Closed-form bounds for a C₁₉H₁₃ radical with four hexagons in the Hubbard model

The molecule is C₁₉H₁₃, with the SMILES [CH]1C=Cc2cccc3cc(-c4ccccc4)cc1c23. Its 19 carbons, numbered in that order, have one π orbital each, and the 22 bonds are 1–2–…–16, 17–18–19, 1–18, 4–19, 8–19, 10–17 and 11–16. The Hamiltonian is H = −t Σ hᵢⱼ + U Σ nᵢ↑nᵢ↓, where hᵢⱼ = Σσ (c†ᵢσ cⱼσ + h.c.) hops along a bond. Here t = 1 and U = 4, so energies are in units of t.

We bracket E₀, the lowest energy of this finite lattice model with 19 π electrons, from the bond graph and its spectrum. Working figures are rounded, while bounds come from interval arithmetic.

Bounds are rounded outwards (lower ones down, upper ones up), and working figures to the nearest. Gaps and percentages come from the printed bounds, and a percentage after “at least” is rounded down.

The graph is bipartite, with the 10 atoms 1, 3, 5, 7, 9, 11, 13, 15, 17 and 19 on one sublattice and nine on the other, so by Lieb's theorem the ground state has spin 1/2. Its adjacency matrix A has one zero eigenvalue, and the others are ±x, where y = x² solves y⁹ − 22y⁸ + 200y⁷ − 984y⁶ + 2884y⁵ − 5222y⁴ + 5852y³ − 3924y² + 1431y − 216 = 0. So x = 2.4875, 2.1599, 1.7321 (twice), 1.2806, 1 (three times) and 0.7120. Dropping the repulsion gives E₀ ≥ −2Σx ≥ −26.209.

At half filling the repulsion equals 2Σ(nᵢ − 1)². Give each atom all of its repulsion and half of each hop. Its d neighbours act as one orbital with hopping √d/2, so that star's lowest energy is 1 − √(1 + d). With 13 of degree 2 and six of degree 3, E₀ ≥ −13×0.7321 − 6×1.0000 = −15.5173.

Langer and Mattis's bound splits H − 19 by spin, into two copies of Tσ + Σsᵢ(nᵢσ − ½), where Tσ is one spin's hopping and sᵢ = 2nᵢ,−σ − 1 = ±1 is conserved. With s the diagonal matrix of those signs, each is at least −½tr√(A² + 1 − (As + sA)). Changing sign on one sublattice reverses only the last term, so by concavity it can be dropped:
E₀ ≥ 19 − tr√(A² + 1) ≈ 19 − 2(2.6810 + 2.3802 + 2×2.0000 + 1.6248 + 3×1.4142 + 1.2276) − 1 = −14.3124, and the certified bound is E₀ ≥ −14.313.

For upper bounds, let the two spins fill the negative levels of −A with opposite staggered potentials ±Δ. At Δ = 1.5, with ω = √(x² + Δ²), each eigenvalue ±x contributes −x²/ω to the hopping energy and Δ/ω to the total staggered moment.

x | eigenvalues | ω | x²/ω | Δ/ω
2.4875 | 2 | 2.9048 | 2.1301 | 0.5164
2.1599 | 2 | 2.6297 | 1.7740 | 0.5704
1.7321 | 4 | 2.2913 | 1.3094 | 0.6547
1.2806 | 2 | 1.9723 | 0.8315 | 0.7605
1.0000 | 6 | 1.8028 | 0.5547 | 0.8320
0.7120 | 2 | 1.6604 | 0.3053 | 0.9034
0.0000 | 1 | 1.5000 | 0.0000 | 1.0000

The hopping energy is −18.6476, and the moment per atom is m = 0.74275. Each atom's double occupancy is (1 − mᵢ²)/4, and uneven moments only lower the total, so this spin-density wave's repulsion is at most 19(1 − m²) ≈ 8.5181, and E₀ ≤ −10.129. A self-consistent unrestricted determinant reaches −10.157, with |n↑ − n↓| = 0.77 (1, 3, 5, 7, 9, 17), 0.76 (2, 6, 12, 13, 14, 15, 16), 0.68 (10, 11, 19) and 0.67 (4, 8, 18) on the atoms in brackets.

A product of singlets puts the six-electron ground state on the hexagons {1, 2, 3, 4, 18, 19} and {11, 12, 13, 14, 15, 16} (at most −3.6687 each) and the two-electron one on 6–7, 8–9 and 10–17 (2 − √8 = −0.8284 each), and leaves one electron on atom 5. The other seven bonds average to zero, so E₀ ≤ −9.822.

With the unrestricted determinant, −14.313 ≤ E₀ ≤ −10.157, a gap of 41% of that state's binding energy from separate atoms. A matrix-product state of bond dimension 200 reaches −12.343, so at least 52% of that gap is on the upper side. Redoing the closed-form constructions at other U gives:

U | E₀ ≥ | ≤ spin-density wave | ≤ product of singlets | gap to the best of these
0.5 | −24.071 | −23.839 | −19.847 | 0.97%
1 | −22.153 | −21.479 | −17.886 | 3.1%
2 | −18.918 | −16.813 | −14.527 | 13%
8 | −9.267 | −5.376 | −5.512 | 68%
16 | −5.213 | −2.733 | −2.859 | 82%